Band bottom of a tetragonal array of antidots with space group P4₃2₁2

A particle in the infinite continuum has H = −∇²/(4π²) + V. The cell is spanned by perpendicular vectors of lengths 1, 1 and 1.5. With centres in fractional coordinates, V = 1 in balls of radius 0.2 centred at (1/8, 1/4, 0.8), (1/4, 1/8, 0.2), (1/4, 5/8, 0.55), (3/8, 3/4, 0.95), (5/8, 1/4, 0.45), (3/4, 3/8, 0.05), (3/4, 7/8, 0.7) and (7/8, 3/4, 0.3); and V = 0 elsewhere. Bound its least energy E₀.

Bounds are rounded outwards (lower ones down, upper ones up), and each term in a sum's upper bound is rounded up. Percentage widths come from the printed numbers.

The balls fill f = 8×(4π/3)×0.2³/1.5 ≈ 0.17872 of the cell. So ⟨V⟩ ≈ 0.17872, its variance is σ² ≈ 0.14678, and 0 ≤ E₀ ≤ 0.1788. Wave vectors are listed in the reciprocal basis, so exp(2πi G·r) is periodic for integers G = (h, j, l), and |G|² = h² + j² + (4/9)l². The ground state is periodic, and every wave but the constant has kinetic energy t = |G|² ≥ 4/9. Temple's bound is ⟨V⟩ − σ²/(4/9 − ⟨V⟩) ≥ −0.374, no better than min V. Capping all those t at 4/9 lowers H to 4/9 + V minus 4/9 times the projector on the constant. So E is a lower bound if 4/9 + V − E is positive, with harmonic mean at least 4/9. At E = 0.0572 that mean is 1/(0.17872/(4/9 + 0.9428) + 0.82128/(4/9 − 0.0572)) ≈ 0.44451.

The Fourier coefficients are V(G) = V f F S, where F = 3(sin x − x cos x)/x³ at x = 2π|G| × radius, and S is the mean of exp(−2πi G·r) over the centres. Let w sum |V(G)|² over a set of equivalent G, so that by Parseval the w total σ². Among the first shells, it vanishes for (0, 0, 1), (1, 0, 0), (0, 0, 2) and (1, 1, 0). Off the constant, H ≥ t, so by the Schur complement any E below 4/9 with Σ w/(t − E) ≤ ⟨V⟩ − E is a lower bound. Try E = 0.1348, with F and w calculated from unrounded values:

G | count | t | x | F | S | w | w/(t − 0.1348) ≤
(1, 0, 1) | 8 | 13/9 | 1.51 | 0.790 | 0.062 − 0.062i | 0.001235 | 0.00095
(1, 1, 1) | 8 | 22/9 | 1.96 | 0.664 | −0.446i | 0.02233 | 0.00967
(1, 0, 2) | 8 | 25/9 | 2.09 | 0.625 | −0.286 | 0.008160 | 0.00309
(1, 1, 2) | 8 | 34/9 | 2.44 | 0.517 | 0.572 | 0.02239 | 0.00615

The remaining 0.09267, or 63% of σ², has t ≥ 4 and adds at most 0.02398. The total, 0.04384, is under ⟨V⟩ − E ≥ 0.04392, so E₀ ≥ 0.1348, which beats 0.0572.

Now keep all waves below t = Λ, and write [g] for a function's matrix in them. Schur's bound subtracts ([V²] − [V]²)/(Λ − E) from [V]. Capping the kinetic energy at Λ replaces [V] by [1/(Λ + V − E)]⁻¹ − Λ + E, since a positive g is at least [1/g]⁻¹. Either way, E is a lower bound if t plus that matrix has no eigenvalue below E.

waves | Λ | Ritz (upper) | Schur | capped | width/(⟨V⟩ − E₀) | time
1 | 4/9 | 0.18 | −0.10 | 0.05 | 494% | 3 ms
17 | 2 | 0.178 | 0.101 | 0.124 | 205% | 5 ms
45 | 4 | 0.161 | 0.140 | 0.143 | 68% | 8 ms
145 | 76/9 | 0.1532 | 0.1490 | 0.1493 | 15% | 56 ms
375 | 16 | 0.1530 | 0.1509 | 0.1510 | 7.6% | 0.5 s
1009 | 265/9 | 0.15243 | 0.15174 | 0.15175 | 2.6% | 11 s

So 0.15175 ≤ E₀ ≤ 0.15243. The table's percentages take ⟨V⟩ − E₀ as 0.02629. From 145 waves on, the width falls about as Λ^−1.4. The Ritz state has kinetic energy 0.023, and 13% of its weight in the balls, which fill 18%.

Second-order perturbation theory has Σw/t ≈ 0.00086 + 0.00914 + 0.00294 + 0.00593, plus at most 0.02317. Its energy, in [0.1366, 0.1599], isn't placed on either side of E₀ by these bounds.

At other strengths:

V scaled by | ⟨V⟩ | capped, one wave | E₀ from 375 waves
−1 | −0.1787 | −0.6735 | [−0.2151, −0.2123]
0.25 | 0.0447 | 0.0298 | [0.04276, 0.04291]
1 | 0.1787 | 0.0572 | [0.1510, 0.1530]
4 | 0.7149 | 0.0726 | [0.403, 0.424]